Making a bootstrap see the offset charge of a Cooper-pair box with Josephson energy −3 cos φ − cos 2φ

An island has H = 4(n − g)² + V in units of e²/2C, with V = −3 cos φ − cos 2φ and offset charge g = 0.5. The phase has period 2π, and n = −i d/dφ counts Cooper pairs, with no cut-off. Bound the ground energy E₀.

Bounds, including those on the charging energy, ε and the shift, are rounded outwards (lower ones down, upper ones up). Gaps and percentages come from the printed numbers.

The charging energy is 4n² − 4n + 1. With u = exp(iφ), n − g has the same commutators as n, so squares alone can't prove more than the ground energy at g = 0. But charges are integers, which makes P = n(n − 1) nonnegative.

Subtracting
  0.2n(n − 1)
leaves the charging energy 3.8n² − 3.8n + 1, which is at least 0.05 for all real n. Its offset can only raise the energy, so E₀ ≥ 0.05 + min ε, where ε is the local energy of any exp F under 3.8n² + V. Take
  F = 0.76 cos φ
  ∂F = −0.76 sin φ
  ε = −1.09744 − 0.112 cos φ + 0.09744 cos 2φ
A sum of squares proves ε ≥ −1.22, so E₀ ≥ −1.17. On the charge states −1, 0, 1, 2,
  H = [9, −1.5, −0.5, 0; −1.5, 1, −1.5, −0.5; −0.5, −1.5, 1, −1.5; 0, −0.5, −1.5, 9],
and the vector (0.2, 1, 1, 0.2) gives E₀ ≤ −0.903.

Level L imposes ⟨O†O⟩ ≥ 0 on products of up to L of V's exponentials, or up to L − 1 and one charge, and ⟨O†PO⟩ ≥ 0 on products of up to L − 1. The duals are checked exactly. The gap is the distance to the best upper bound, relative to the shift E₀(g) − E₀(0) ≈ 0.171.

L | free moments | lower bound without P | with P | gap | seconds
1 | 8 | −1.11 | −1.11 | 1.1 | 0.02
2 | 20 | −1.099890 | −0.928459 | 4.8×10⁻⁴ | 0.04
3 | 32 | −1.09986938 | −0.92837766 | 2.3×10⁻⁷ | 0.09

A trial state with |n| ≤ 30 gives E₀ ≤ −0.92837762. At g = 0, the last bound without P and a similar trial state put E₀(0) in [−1.09986938, −1.09986936], so the shift lies in [0.17149170, 0.17149176]. At level 2 the heaviest term with P is about 1.9 O†PO, with O ≈ 1 − 0.2u − 0.2u⁻¹, rounded to tenths and without any smaller terms.

kept at level 2 (selected cases) | lower bound | part of the full gain
no P | −1.0999 | 0%
only ⟨P⟩ ≥ 0 | −1.0927 | 4.2%
everything | −0.9285 | 100%

The last optimum without P has ⟨n⟩ = g and ⟨n(n − 1)⟩ = −0.033, which no integer charge allows.

As the offset varies:

g | E₀, from level 2 and a trial state
0.1 | [−1.085244, −1.085162]
0.2 | [−1.045247, −1.045192]
0.3 | [−0.99260, −0.99247]
0.4 | [−0.946805, −0.946706]